Bounds on the spread of a 6a′ hole in HSLi

HSLi lies in the yz plane, with z pointing from S to Li and H on the +y side. It has S–H = 1.36 Å, S–Li = 2.14 Å and ∠HSLi = 94°. Ĥ is the Coulomb Hamiltonian of 8 electrons (12 more are frozen) in 7 orbitals: 6a′² 7a′² 8a′² 2a″² of Hartree–Fock (RHF) in cc-pVDZ, and the span of their 3 most occupied MP2 natural virtuals. Its rounded integrals define a finite-basis problem, not the continuum one. Energies are in eV, with totals counted from E(RHF) = −405.603 Eh. The Fock levels are 6a′ −23.31 (74% on S), 7a′ −12.44 (66% on S), 8a′ −8.96 (94% on S), 2a″ −8.20 (92% on S), 9a′ 11.51 (50% on H), 3a″ 15.00 and 10a′ 16.26. Percentages are uncertified weights of orbitals on atoms and, below, of vectors in excitations i → a of the RHF determinant (only the largest are listed).

ψ is the lowest of 260 ¹A′ states (in Cs). An electron is suddenly removed from 6a′. Bound the probability F(t) that the ion is left less than t above ψ, from k Lanczos steps on the normalized hole state. Their diagonal and off-diagonal elements a_k and b_k are fixed by its first 2k energy moments (ψ comes from an untimed, verified diagonalization). Bounds are rounded outwards. Widths are taken from the printed bounds; other table entries, intermediate steps and diagnostics use unrounded values.

The 6a′ spin orbital has occupation 0.9985, and its hole spreads over 404 ²A′ states with mean a₁ = 23.370, against Koopmans' 23.31. The variance, b₁² = 4.859², is 23% 7a′² → 9a′, 20% 6a′ 2a″ → 3a″ and 15% 8a′ 2a″ → 3a″. By Cantelli, F(15) ≤ 4.859²/(4.859² + 8.370²) ≈ 0.253 and F(39) ≥ 15.630²/(4.859² + 15.630²) ≈ 0.911.

With a₂ = 33.265 and b₂ = 11.952, the orthonormal polynomials at t = 27 are p₁ = 3.630/4.859 = 0.7471 and p₂ = (−6.265×0.7471 − 4.859)/11.952 = −0.7982. So a line at 27 can hold at most 1/(1 + 0.7471² + 0.7982²) ≈ 0.456. It does so when the Lanczos matrix is extended to 3×3 with the diagonal element 27 − 11.952×0.7471/(−0.7982) ≈ 38.2, which gives the rounded weights 0.5289 at 19.5, 0.4555 at 27 and 0.0156 at 48.3. By the Chebyshev–Markov–Stieltjes inequalities, its weight below t, without and with that line, encloses the true one: F(27) is in [0.528, 0.985]. No gap is needed.

The chain goes on with (a, b) = (43.8, 14.3), (50.5, 23.9), …, and 32 steps take 4 ms. The table bounds F(t), and its last row the most that any cell of a fine partition of the energy axis can hold:
t | k = 1 | k = 2 | k = 4 | k = 8 | k = 16 | k = 32
15 | [0, 0.253] | [0, 0.113] | [0, 0.036] | [0, 0.019] | [0.001, 0.005] | [0.002, 0.003]
19 | [0, 0.553] | [0, 0.444] | [0, 0.411] | [0.001, 0.317] | [0.002, 0.267] | [0.065, 0.098]
21 | [0, 0.808] | [0, 0.803] | [0.032, 0.722] | [0.106, 0.668] | [0.242, 0.581] | [0.337, 0.386]
23 | [0, 0.995] | [0.056, 0.948] | [0.232, 0.848] | [0.385, 0.750] | [0.450, 0.709] | [0.598, 0.650]
25 | [0.101, 1] | [0.314, 0.973] | [0.404, 0.937] | [0.499, 0.860] | [0.598, 0.764] | [0.636, 0.717]
27 | [0.358, 1] | [0.528, 0.985] | [0.547, 0.979] | [0.587, 0.960] | [0.654, 0.893] | [0.698, 0.815]
31 | [0.711, 1] | [0.745, 0.998] | [0.805, 0.992] | [0.857, 0.987] | [0.912, 0.982] | [0.942, 0.976]
39 | [0.911, 1] | [0.920, 1] | [0.954, 0.999] | [0.971, 0.994] | [0.978, 0.990] | [0.981, 0.988]
any one line | ≤ 1 | ≤ 0.92 | ≤ 0.70 | ≤ 0.62 | ≤ 0.42 | ≤ 0.28

Diagonalization (uncertified) finds the main lines 0.072 at 18.55 (81% 2a″² → 9a′), 0.27 at 19.46 (55% 8a′² → 9a′), 0.22 at 21.90 (33% 7a′ 8a′ → 9a′) and 0.084 at 27.31 (31% 7a′² → 9a′). The widest interval left, at t = 27, is 0.31 eV from the line at 27.31. At k = 16, the moments prove that no state of the ion holds half of the 6a′ hole, so the orbital picture fails for it.

For each hole, the same bounds on F at a window's two ends bound the weight in it:
hole | occupation | a₁ | b₁ | k | heaviest Ritz line | window | weight in it
6a′ | 0.999 | 23.37 | 4.86 | 32 | 0.266 at 19.46 | 17 to 21 | [0.335, 0.384]
7a′ | 0.987 | 12.89 | 4.38 | 32 | 0.962 at 12.11 | 10 to 14 | [0.961, 0.963]
8a′ | 0.989 | 9.33 | 4.27 | 32 | 0.964 at 8.59 | 7 to 11 | [0.964, 0.965]
2a″ | 0.992 | 8.45 | 3.71 | 32 | 0.976 at 7.90 | 6 to 10 | [0.976, 0.977]